BHe⁶⁺ at a bond length of 1: finding a lower bound with a short, complete proof

An electron moves around two fixed nuclei on the z axis: A, of charge 5, at z = −0.5, and B, of charge 2, at z = 0.5. The boron nucleus is A, not B. The electron's distances are a from A and b from B. E is the ground-state energy. In atomic units, without the constant Coulomb energy between A and B,
  H = −∇²/2 + V, with V = −5/a − 2/b.
A large variational calculation gives E ≈ −14.5183 (computed), and the continuum starts at 0. The task is to prove a lower bound without a basis set, and to find an upper bound.

Use the prolate spheroidal coordinates λ = a + b and μ = a − b, and let p = λ² − μ², so that λ ≥ 1, −1 ≤ μ ≤ 1 and V = 6μ/p − 14λ/p. The lowest state is unique and has no nodes, so it is a function of λ and μ. With Δ = ∇²,
  |∇λ|² = 4(λ² − 1)/p, |∇μ|² = 4(1 − μ²)/p, ∇λ·∇μ = 0, Δλ = 8λ/p, Δμ = −8μ/p.

The local energy of φ = exp(−S) is
  W = Hφ/φ = V + ΔS/2 − |∇S|²/2.
For any state ψ of this form, integration by parts gives ⟨ψ|H − W|ψ⟩ = ∫|∇ψ − ψ∇φ/φ|²/2 ≥ 0, so E ≥ inf W (Barta's inequality). Here S must be finite inside the region. It may have cusps, but no kink across a surface, which would add a delta function to W. To be checked by hand, the proof must be short, so allow at most 20 terms in the numerator of W minus a constant, as one fraction in λ and μ. Limits are for ε → 0⁺. Proved bounds are rounded outwards, the window comes from the printed bounds, and its percentage is rounded up.

A beam search adds simple terms to S one at a time, within that limit, with constants sized from the variational calculation. At each step it keeps up to three forms of S, judged by their gap to the computed E and the length of the numerator, and in all it tries about 45. The steps below retrace the winning form, and show in hindsight that all but the last fall short of the final bound. Each new term is compared with others that are picked afterwards, from those that do clearly worse, or from the best few of those that are too long for the search.

Start with S = αλ + βμ, for which
  W = −2α²(λ² − 1)/p − 2β²(1 − μ²)/p + 2(2α − 7)λ/p + 2(3 − 2β)μ/p.
A search over simple configurations finds a few that bound inf W from above.
  At λ = 1, μ = 1 − ε (at B), εW tends to C₁ = 2α − 2β − 4, which must not be negative.
  At λ = 1, μ = ε − 1 (at A), εW tends to C₂ = 2α + 2β − 10, which must not be negative.
  At λ = 1.5, μ = 1 (on the axis, 0.25 from B), W is W₁ = −2α² + 24α/5 − 16β/5 − 12.
So inf W ≤ W₁ + C₁ + 13C₂/5 = −2α² + 12α − 42 = −24 − 2(α − 3)². Whatever the coefficients, that is at most −24.

Some candidates for a term γf, with all the coefficients optimized (computed):
  f | terms in the numerator | best γ | inf W
  1/(2 − μ) | 17 | −2.4 | −14.64
  μ²/(3 + λ) | 24 | −2.1 | −15.35
  ln(3 + λ² − μ²) | 22 | 1.6 | −16.54
  μ⁴/λ² | 15 | −0.38 | −17.52
  1/(1.5 + μ) | 17 | −0.51 | −18.03
The winning form has f = 1/(2 − μ), for which Δf = (8(1 − μ²)/(2 − μ)³ − 8μ/(2 − μ)²)/p, so that S = αλ + βμ + γ/(2 − μ) and
  W = −2α²(λ² − 1)/p + 2(2α − 7)λ/p + 2(3 − 2β)μ/p − 4γμ/(p(2 − μ)²) + 4γ(1 − μ²)/(p(2 − μ)³) − 2(1 − μ²)(β + γ/(2 − μ)²)²/p.

Some candidates for a term δf, with all the coefficients optimized (computed):
  f | terms in the numerator | best δ | inf W
  μ² | 19 | 0.039 | −14.604
  1/λ | 32 | 0.049 | −14.584
The winning form has f = μ², for which Δf = 8(1 − 3μ²)/p, so that S = αλ + βμ + γ/(2 − μ) + δμ².
The optimum has α ≈ 2.55, β ≈ 2.85, γ ≈ −2.73 and δ ≈ 0.0394. To leave room to round the coefficients, aim for E ≥ −14.61. No short proof of that is found, so settle for E ≥ −14.622.

Round the coefficients to fractions one at a time, optimizing the rest again. Repeat with larger denominators, and keep the shortest proof found. With S = 2.56λ + 2.85μ − 2.74/(2 − μ) + 0.04μ²,
  p(V + 14.622) = 14.622λ² − 14λ + 6μ − 14.622μ²
  pΔS/2 = 10.24λ + 0.16(1 − μ²) − 11.4μ − 0.32μ² + 10.96μ/(2 − μ)² − 10.96(1 − μ²)/(2 − μ)³
  p|∇S|²/2 = 13.1072(λ² − 1) + 2(1 − μ²)(2.85 + 0.08μ − 2.74/(2 − μ)²)²
The variables separate, as p(W + 14.622) = F + G with
  F = 13.1072 − 3.76λ + 1.5148λ²
  G = 0.16(1 − μ²) − 5.4μ − 14.942μ² + 10.96μ/(2 − μ)² − 10.96(1 − μ²)/(2 − μ)³ − 2(1 − μ²)(2.85 + 0.08μ − 2.74/(2 − μ)²)²
Numerically, F is lowest near λ = 1.24, at 10.774, and G near μ = −0.64, at −10.761. As p > 0, it is enough to prove F ≥ 10.77 and G ≥ −10.77.
Clearing the denominators of F,
  N = 2500(F − 10.77) = 5843 − 9400λ + 3787λ²
Put λ = 1 + w, with w ≥ 0. Then
  N = 230 − 1826w + 3787w²
Rounding each coefficient down gives N ≥ 10Q, where
  Q = 23 − 183w + 378w²
    Its terms come closest to cancelling near w = 0.25, so try simple squares, including some that are small there, and choose among them by linear programming:
    = 23(1 − 4w)² + w + 10w²
Clearing the denominators of G,
  M = 5000(10.77 + G)(2 − μ)⁴ = 14844 + 12256μ − 58064μ² − 41144μ³ + 77989μ⁴ + 26240μ⁵ − 29293μ⁶ + 4048μ⁷ + 64μ⁸
Put μ = 1 − 2v, with 0 ≤ v ≤ 1. Then
  M = 6940 − 137884v + 784972v² − 740928v³ − 1344736v⁴ + 1949632v⁵ + 53440v⁶ − 583680v⁷ + 16384v⁸
    = 1301(1 − v²)(4 − 41v + 45v²)²/3 + 272v(1 − v)(4 − 41v + 45v²)² + 10000v³(1 − v)(2 − 3v²)² + 20v³(1 − v)³(1634 + 12655v) + 105960v⁴(1 − v)⁴ + 4/3 + 20v/3 + 365v² + 34v³/3 + 44v⁴/3 + 22v⁵ + 35v⁶ + 3260v⁷ + 424v⁸
In the final forms, every term is a product of squares and of factors that are nonnegative in the allowed ranges, so W ≥ −14.622 everywhere, and E ≥ −14.622.

For an upper bound, try ψ = P exp(−S), with S = αλ and P a polynomial. With the parameters optimized (computed), a constant polynomial gives −9.680. Add up to three more terms, one at a time, for as long as each closes at least 5% of the gap to the computed E and leaves the working short.
For the first of them, 10 candidates are tried. The best, and a few of those that do clearly worse, would give:
  λ: −9.681
  λ²: −9.681
  λμ: −12.003
  μ: −12.166
Keep μ.
The other nine are tried for the next term, and are listed in the same way:
  μ²: −13.908
  λμ²: −13.808
  μ³: −12.346
Keep μ².
The other eight are tried for the next term, and are listed in the same way:
  λ²: −13.908
  μ³: −14.426
  λμ²: −13.908
  λ³: −13.908
Keep μ³.

Take S = 5λ/2 and P = 3 − 7μ + 14μ² − 10μ³. By the variational principle E ≤ ⟨WP² + |∇P|²/2⟩/⟨P²⟩, where ⟨X⟩ is the mean of X with weight exp(−2S). Here
  W = V + ΔS/2 − |∇S|²/2 = (25 − 8λ + 12μ − 25λ²)/(2p)
  P² = 9 − 42μ + 133μ² − 256μ³ + 336μ⁴ − 280μ⁵ + 100μ⁶
  |∇P|²/2 = 2(49 − 392μ + 1155μ² − 1288μ³ − 304μ⁴ + 1680μ⁵ − 900μ⁶)/p
The volume element is proportional to λ² − μ², with μ from −1 to 1 and λ from 1 to ∞. Every integrand is then a polynomial times exp(−kλ), and the integrals Aₙ of λⁿ exp(−kλ) obey Aₙ = A₀ + nAₙ₋₁/k.
With the exact means, ⟨P²⟩ ≈ 96.6463 and ⟨WP² + |∇P|²/2⟩ ≈ −1393.59, which proves E ≤ −14.419.

Together, −14.622 ≤ E ≤ −14.419, a window of 0.203. The continuum starts at 0, so the state is bound, and the window is at most 1.5% of its binding energy.